Consistent marginals for the spin-½ XY chain with a field along x

Each site n ∈ ℤ has a spin Sₙ of length ½ (ħ = 1), and

H = Σₙ [SˣₙSˣₙ₊₁ + 0.25 SʸₙSʸₙ₊₁ − Sˣₙ].

Bound the ground-state energy per site, e, by requiring a cluster's density matrix to look translation invariant.

Gaps and percentages come from the printed, rounded numbers.

On S₁S₂S₃, sharing each term equally among its copies gives

K = (1/2) (Sˣ₁Sˣ₂ + Sˣ₂Sˣ₃) + (1/8) (Sʸ₁Sʸ₂ + Sʸ₂Sʸ₃) − (1/3) (Sˣ₁ + Sˣ₂ + Sˣ₃),

whose translates add up to H. The lowest of the 8 levels of K is −0.4243. So e ≥ −0.425 (bounds are verified and rounded outwards). Averaged over translations, the true state has the same reduced density matrix (marginal) on S₁S₂ and S₂S₃, and minimizing ⟨K⟩ under that condition raises the bound to −0.293. To see what matters, each row below requires one more operator to have the same mean on all its copies in the cluster. Each was picked for its gain and simplicity, from up to 13 tried at that step.

operator | copies' means in the previous optimal density matrix | e ≥ | part of the full gain so far
Sˣₙ | 0.49, −0.47, 0.49 | −0.293 | 100%

The multipliers of these conditions add terms that cancel between translates. Rounded, they give the certificate

K′ = 0.5 Sˣ₁Sˣ₂ + 0.5 Sˣ₂Sˣ₃ + 0.125 Sʸ₁Sʸ₂ + 0.125 Sʸ₂Sʸ₃ − 0.25 Sˣ₁ − 0.5 Sˣ₂ − 0.25 Sˣ₃.

The lowest of the 8 levels of K′ is −0.2951. The lowest is a root of 1024λ³ − 256λ² − 324λ − 47. So e ≥ −0.296. The last row's −0.293 uses the multipliers before rounding, in a separate certificate.

On S₁…S₄, equal shares give −0.3573, and equal marginals on S₁S₂S₃ and S₂S₃S₄ give −0.2843.

operator | copies' means in the previous optimal density matrix | e ≥ | part of the full gain so far
Sˣₙ | 0.49, 0.01, 0.01, 0.49 | −0.2844 | 99.9%

Rounded, the multipliers of these conditions give

K″ = 0.33 Sˣ₁Sˣ₂ + 0.34 Sˣ₂Sˣ₃ + 0.33 Sˣ₃Sˣ₄ + 0.08 Sʸ₁Sʸ₂ + 0.09 Sʸ₂Sʸ₃ + 0.08 Sʸ₃Sʸ₄ − 0.16 Sˣ₁ − 0.34 Sˣ₂ − 0.34 Sˣ₃ − 0.16 Sˣ₄.

The lowest of the 16 levels of K″ is −0.2857. So e ≥ −0.2857. The last row's −0.2844 uses the multipliers before rounding, and the full −0.2843 uses all the conditions, in separate certificates.

Matrix-product states of bond dimension χ give e ≤ −0.2776 (χ = 2), −0.2789 (χ = 4), −0.2791 (χ = 8) and −0.2792 (χ = 16 to 32). The best product state found has −0.2625, so the correlation energy is about 0.0167. The table's three lower bounds impose no condition, equal means for the terms of H, and equal marginals. The gap from the third to −0.2792 is given relative to the correlation energy.

cluster | states | no condition | terms of H | marginals | gap | time
S₁S₂ | 4 | −0.3125 | −0.3125 | −0.3125 | 199% | 0.4 s
S₁S₂S₃ | 8 | −0.425 | −0.293 | −0.293 | 83% | 0.01 s
S₁…S₄ | 16 | −0.3573 | −0.2843 | −0.2843 | 31% | 0.02 s
S₁…S₅ | 32 | −0.356 | −0.2821 | −0.2820 | 17% | 0.03 s
S₁…S₆ | 64 | −0.339 | −0.2818 | −0.2817 | 15% | 0.1 s
S₁…S₇ | 128 | −0.327 | −0.2811 | −0.2809 | 10% | 2 s

Hence −0.2809 ≤ e ≤ −0.2792. The lower bound comes from the marginals on S₁…S₇, by a separate certificate that is not printed. On S₁…S₇, operators outside H close 11% of the gap left at −0.2811.

uncertified mean | optimum on 3 spins | on 7 | trial state
SˣₙSˣₙ₊₁ | −0.083 | −0.034 | −0.051
SʸₙSʸₙ₊₁ | −0.176 | −0.132 | −0.125
Sˣₙ | 0.166 | 0.213 | 0.197

The optimum has entropy under 0.01 bits on S₁S₂S₃ but 0.92 on S₁S₂, a drop that no translation-invariant state can have. On S₁…S₇ the drop is 0.86 bits.

With coefficient g on O = Sˣₙ, equal marginals within S₁…S₆ and freshly optimized trial states with χ ≤ 16 give:

g | e ≥ | e ≤ | product state | gap | ⟨O⟩ at the optimum | in the trial state
−0.25 | −0.25441 | −0.25392 | −0.25000 | 13% | 0.00003 | 0.00002
−0.5 | −0.25442 | −0.25393 | −0.25000 | 12% | 0.0001 | 0.0001
−1 | −0.2817 | −0.2792 | −0.2625 | 15% | 0.168 | 0.197
−1.5 | −0.501963 | −0.501962 | −0.500000 | 0.051% | 0.498 | 0.498
−2 | −0.751304 | −0.751303 | −0.750000 | 0.077% | 0.499 | 0.499